Lowest level of an undecomino with free, attractive and repulsive walls

A B · ·
C D · ·
E F G H
I J K ·

In the union of these 11 unit squares, a particle has the energy ∫|∇ψ|² + ∮αψ², so that ∂ψ/∂n + αψ = 0 on the boundary. Here α = 3 along the bottom of IJK; α = −1 along the right of BD, the right of H and the bottom of H; and α = 0 (free, or Neumann) on every other wall. Bound the lowest eigenvalue λ, in the continuum, and decide its sign. Which shared edges matter most to the lower bound?

Bounds are rounded outwards (lower ones down, upper ones up). Gaps and losses come from the printed numbers.

A constant ψ gives λ ≤ (3×3 − 1×4)/11 = 5/11. Along a straight run of squares, the energy per unit probability is at least the lowest level of an interval with the same length and end coefficients.

direction | runs | length | α at the ends | level ≥
along x | AB, CD | 2 | −1, 0 | −1.067
along x | EFGH | 4 | −1, 0 | −1.002
along x | IJK | 3 | 0, 0 | 0
along y | ACEI, BDFJ | 4 | 0, 3 | 0.131
along y | GK | 2 | 0, 3 | 0.455
along y | H | 1 | −1, 0 | −1.440

No square's two runs are cheaper than H's, so slicing gives λ ≥ −2.442.

From above, try a piecewise bilinear ψ with these corner values:

 0  0  0  ·  ·
 0  0  0  ·  ·
 0  0  0  2  6
 0  0  0  2 11
 0  0  0  0  ·

Summed over A to K, ∫|∇ψ|² = (0 + 0 + 0 + 0 + 0 + 0 + 24 + 316 + 0 + 0 + 16)/6 = 178/3 and ∫ψ² = (0 + 0 + 0 + 0 + 0 + 0 + 48 + 1144 + 0 + 0 + 16)/36 = 302/9. The integral of ψ² is 370/3 where α = −1 and 0 where α = 3. So λ ≤ −288/151 ≤ −1.907.

Hersch's method gives each shared edge its own number p, and adds p∫ψ² over that edge to the energy on one side and −p∫ψ² on the other, which changes nothing in total. Each square then separates into intervals with these Robin coefficients at their ends (α at walls), and λ is at least the lowest square's level. The table gives each interval's two coefficients and its ground state, with rounded constants and coordinates measured within the square, and adds up the exact levels, each rounded down.

square | x ends: ground state | y ends: ground state | level ≥
A | (0, −0.9): cosh(1.12x) | (−0.7, 0): cosh(0.948(1−y)) | −1.247 − 0.898 = −2.145
B | (0.9, −1): cosh(1.02x + 1.4) | (−0.8, 0): cosh(1.03(1−y)) | −1.033 − 1.066 = −2.099
C | (0, −1.4): cosh(1.54x) | (−0.3, 0.7): sin(0.409(1−y) + 0.53) | −2.360 + 0.167 = −2.193
D | (1.4, −1): sinh(0.942x + 0.82) | (−1.1, 0.8): cosh(1.14(1−y) + 0.87) | −0.889 − 1.300 = −2.189
E | (0, −1.5): cosh(1.62x) | (0.2, 0.3): cos(0.691y − 0.28) | −2.631 + 0.477 = −2.154
F | (1.5, −1.9): cosh(1.91x + 1.1) | (0.6, 1.1): cos(1.20y − 0.46) | −3.649 + 1.447 = −2.202
G | (1.9, −1.8): sinh(1.80x + 1.8) | (1.8, 0): cos(1.04(1−y)) | −3.231 + 1.091 = −2.140
H | (1.8, −1): sinh(0.893x + 0.54) | (−1, 0): cosh(1.20(1−y)) | −0.798 − 1.440 = −2.238
I | (0, −1.7): cosh(1.80x) | (3, −0.2): sin(1.05y + 0.34) | −3.227 + 1.094 = −2.133
J | (1.7, −1.6): sinh(1.60x + 1.7) | (3, −0.6): sin(0.574y + 0.19) | −2.547 + 0.330 = −2.217
K | (1.6, 0): cos(1.01(1−x)) | (3, −1.8): sinh(1.77y + 0.68) | 1.016 − 3.146 = −2.130

Hence λ ≥ −2.238, set by H. Subdividing tightens this. Each row below uses the optimal p on its grid for the lower bound, and Rayleigh–Ritz with piecewise biquadratic functions for the upper one. The best trial state's kinetic energy is 2.03. Graded parts grow as 1:3:5:… from both ends.

parts per side | numbers p | functions | lower | upper | gap/kinetic energy | time
1 | 14 | 61 | −2.232 | −2.145 | 4.3% | 6 ms
2 equal | 72 | 209 | −2.201 | −2.162 | 1.9% | 20 ms
4 graded | 320 | 769 | −2.181 | −2.169 | 0.59% | 30 ms
8 graded | 1344 | 2945 | −2.1739 | −2.1711 | 0.14% | 0.1 s
16 graded | 5504 | 11521 | −2.17210 | −2.17139 | 0.035% | 0.5 s

The attraction pulls λ below zero, which the bilinear trial state is the first to prove.

The undivided squares give −2.232 with optimal p. Here one edge at a time is held at p = 0, a plain Neumann cut, and the others are re-optimized.

edge | size of its best p | λ ≥ | loss
G–H | 1.83 | −2.879 | 0.647
G–K | 1.83 | −2.294 | 0.062
F–G | 1.91 | −2.249 | 0.017
J–K | 1.61 | −2.236 | 0.004
D–F | 1.13 | −2.233 | 0.001
F–J | 0.59 | −2.232 | <0.001
E–F | 1.54 | −2.232 | <0.001
I–J | 1.69 | −2.232 | <0.001
C–D | 1.44 | −2.232 | <0.001
B–D | 0.87 | −2.232 | <0.001
A–B | 0.90 | −2.232 | <0.001
A–C | 0.76 | −2.232 | <0.001
C–E | 0.27 | −2.232 | <0.001
E–I | 0.28 | −2.232 | <0.001

The largest p, 1.91 at F–G, isn't the most needed: its two squares hold 4.6% of the best trial state, and those of G–H hold 99%.